Weighted clusters for the spin-1/2 J–Q model on a five-coordinated tetragonal net, J = (0.2, 0.5, 1), Q = 2

Spins 1/2 sit on an infinite five-coordinated tetragonal net. Its 3D cell has four sites (A1 to A4), and A4(0,0,−1) is A4 shifted by (0,0,−1) cells. Each cell's ten bonds form three symmetry classes:
class 1, J₁ = 0.2: A1–A2, A1–A4(0,0,−1), A2–A3, A3–A4 (making chains)
class 2, J₂ = 0.5: A1–A3(0,1,0), A2–A4(−1,0,0) (making dimers)
class 3, J₃ = 1: A1–A1(0,0,1), A2–A2(0,0,1), A3–A3(0,0,1), A4–A4(0,0,1) (making chains)
H = Σ J Sᵢ·Sⱼ − Q Σ R counts each bond once, with Q = 2 and ħ = 1. Each cell has a term R on the rings A1–A1(0,0,1)–A3(0,1,1)–A3(0,1,0) and A2–A2(0,0,1)–A4(−1,0,1)–A4(−1,0,0). On a ring 1–2–3–4, R = Π₁₂Π₃₄ + Π₁₄Π₂₃, with the singlet projector Πᵢⱼ = 1/4 − Sᵢ·Sⱼ. Bound the ground-state energy per site, e.

Bounds are rounded outwards (lower ones down, upper ones up). Gaps and percentages come from the printed numbers.

Let c₁, c₂, c₃ be the means of ⟨S·S⟩ over each class and r that of ⟨R⟩ over the rings. Then e = 0.2 c₁ + 0.25 c₂ + c₃ − r. One bond has S·S = −3/4, 1/4 at total spin 0, 1, with levels −0.15, 0.05 in class 1; −0.375, 0.125 in class 2; −0.75, 0.25 in class 3. R lies between 0 and 3/2. Term by term, e ≥ −0.15 − (1/2) × 0.375 − 0.75 − (1/2) × 3 = −2.5875.

Any state bounds e from above. These repeat a unit along the given cell vectors, perhaps with commuting or disjoint gates on top, so that interval arithmetic can evaluate them on the infinite lattice.
optimized unit | repeated by | e ≤
16 unentangled spins | (1,1,0) (1,−1,−1) (0,0,2) | −0.8478
two 12-site clusters | (1,0,0) (0,1,3) (0,1,−3) | −1.6190
two 12-site clusters joined by two 4-site gates | (1,0,0) (0,1,3) (0,1,−3) | −1.6506

For Anderson's cluster bound, spread one cell's total couplings, 0.8 for c₁, 1 for c₂, 4 for c₃ and −4 for r, over the matching terms in a cluster, to make an operator W. Averaged over its symmetry copies, ⟨W⟩ = 4e in the ground state, so e ≥ λ/4 for its lowest eigenvalue λ. The weights can be tuned, and other terms added with weights that cancel over equivalent places, since neither changes that average. These are six of 46 clusters tried with tuned weights, each the best trade-off of bound and simplicity in its size range, except V, picked as a weaker contrast:
I, a class-2 bond with five of its eight neighbours: A1, A3(0,1,0), A1(0,0,1), A3(0,1,1), A3(0,1,−1), A1(0,0,−1), A4(0,1,0)
II, A1 with its five neighbours and two further sites: A1, A3(0,1,0), A1(0,0,1), A1(0,0,−1), A2, A4(0,0,−1), A3(0,1,1), A3(0,1,−1)
III, a class-2 bond with its eight neighbours: A1, A3(0,1,0), A1(0,0,1), A1(0,0,−1), A3(0,1,1), A3(0,1,−1), A2, A2(0,1,0), A4(0,1,0), A4(0,0,−1)
IV, a class-2 bond with its eight neighbours and two further sites: A1, A3(0,1,0), A1(0,0,1), A3(0,1,1), A3(0,1,−1), A1(0,0,−1), A4(0,1,0), A2(0,1,0), A2, A4(0,0,−1), A4(0,1,−1), A4
V, a square with eight of its twelve neighbours: A1, A1(0,0,1), A3(0,1,1), A3(0,1,0), A2, A4, A4(0,1,0), A2(0,1,1), A2(0,1,0), A2(0,0,1), A4(0,0,−1), A4(0,1,1)
VI, a square with its twelve neighbours: A1, A1(0,0,1), A3(0,1,1), A3(0,1,0), A2, A4, A4(0,1,0), A2(0,1,1), A2(0,1,0), A2(0,0,1), A4(0,0,−1), A4(0,1,1), A1(0,0,−1), A1(0,0,2), A3(0,1,−1), A3(0,1,2)

The table has certified lower bounds on e, with the number of free weights in brackets. The gap is from a row's best bound to the best trial state's energy, relative to 1.5256, that state's depth below the infinite-temperature energy −0.125.
cluster | sites | bonds by class | equal weights | tuned weights | added pair terms | added four-site terms | gap | seconds
I | 7 | 1+3+4 | −1.7809 | −1.6877 (6) | −1.6877 (11) | −1.6877 (39) | 2.4% | 0.1
II | 8 | 2+3+4 | −1.7788 | −1.6848 (2) | −1.6848 (4) | −1.6848 (12) | 2.2% | 0.2
III | 10 | 4+3+4 | −1.7783 | −1.6848 (1) | none free | none free | 2.2% | 0.3
IV | 12 | 6+3+6 | −1.9253 | −1.6846 (5) | −1.6759 (17) | not run | 1.7% | 1
V | 12 | 8+2+6 | −2.2936 | −2.1888 (2) | −2.1886 (5) | −2.1886 (15) | 35% | 1
VI | 16 | 8+4+10 | −1.9369 | −1.6699 (5) | −1.6680 (13) | not run | 1.1% | 30
On VI, tuned weights close 93% of the gap from −1.9369 and added pair terms 0.66%. The 10 sites of III beat the 12 of V by 0.5038.

Number the sites of II from 1 to 8. Each row's terms share its weight evenly.
for | terms | equal weight | mean in a ground state of that W | tuned weight
c₁ | 1–5, 1–6 | 0.8 | −0.039 | 0.8
c₂ | 1–2 | 1/3 | −0.516 | 5.2
c₂ | 3–7, 4–8 | 2/3 | −0.630 | −4.2
c₃ | 1–3, 1–4 | 2 | −0.324 | 3.3
c₃ | 2–7, 2–8 | 2 | −0.325 | 0.7
r | 1–3–7–2, 4–1–2–8 | −4 | 1.298 | −4
Equal weights let c₂ be −0.630 on 3–7 but −0.516 on the equivalent 1–2. Tuning gives these two terms the weights −2.1 and 5.2, and both means become −0.605 in a mixture of the tuned W's lowest states. For total Sᶻ = 0, 1, 2, 3, 4, W's lowest levels are −6.7390, −6.7390, −6.5903, −5.2246, 1.4500. With these rounded weights, interval Cholesky factorization proves W ≥ −6.7390, so e ≥ −1.6848.

The best lower bound is the table's entry for VI with added pair terms, whose certificate isn't printed. So −1.6680 ≤ e ≤ −1.6506, which is 0.8028 to 0.8202 below the unentangled state's −0.8478. Diagonalizing 16 sites with periods (1,0,0) (0,1,0) (0,0,4) gives an uncertified −1.6667.
uncertified mean | optimum of cluster VI | best trial state | difference × coefficient in e
c₁ | −0.0202 | 0.0000 | 0.0040
c₂ | −0.6103 | −0.6419 | −0.0079
c₃ | −0.2472 | −0.2137 | 0.0335
r | 1.2641 | 1.2765 | −0.0124
The last column adds up to 0.0172, which differs from cluster VI's gap of 0.0174 owing to rounding.

Retuning cluster IV, without added terms, at other values of Q gives these bounds, beside its uncertified means:
Q | e ≥ | c₁ | c₂ | c₃ | r
0.5 | −0.7988 | −0.15 | −0.40 | −0.41 | 1.04
1 | −1.0757 | −0.11 | −0.51 | −0.35 | 1.16
1.5 | −1.3745 | −0.09 | −0.57 | −0.30 | 1.22
2.5 | −2.0006 | −0.06 | −0.63 | −0.24 | 1.27
3 | −2.3201 | −0.05 | −0.64 | −0.22 | 1.28
4 | −2.9648 | −0.04 | −0.66 | −0.20 | 1.29
Used as a trial state at another Q, the original ground state has energy e + (−0.5 r)(Q − 2), which can't be below that row's bound. Since e ≤ −1.6506, Q = 4 gives r ≤ (−2.9648 + 1.6506)/(−1) ≤ 1.315 and Q = 1 gives r ≥ (−1.0757 + 1.6506)/0.5 ≥ 1.149.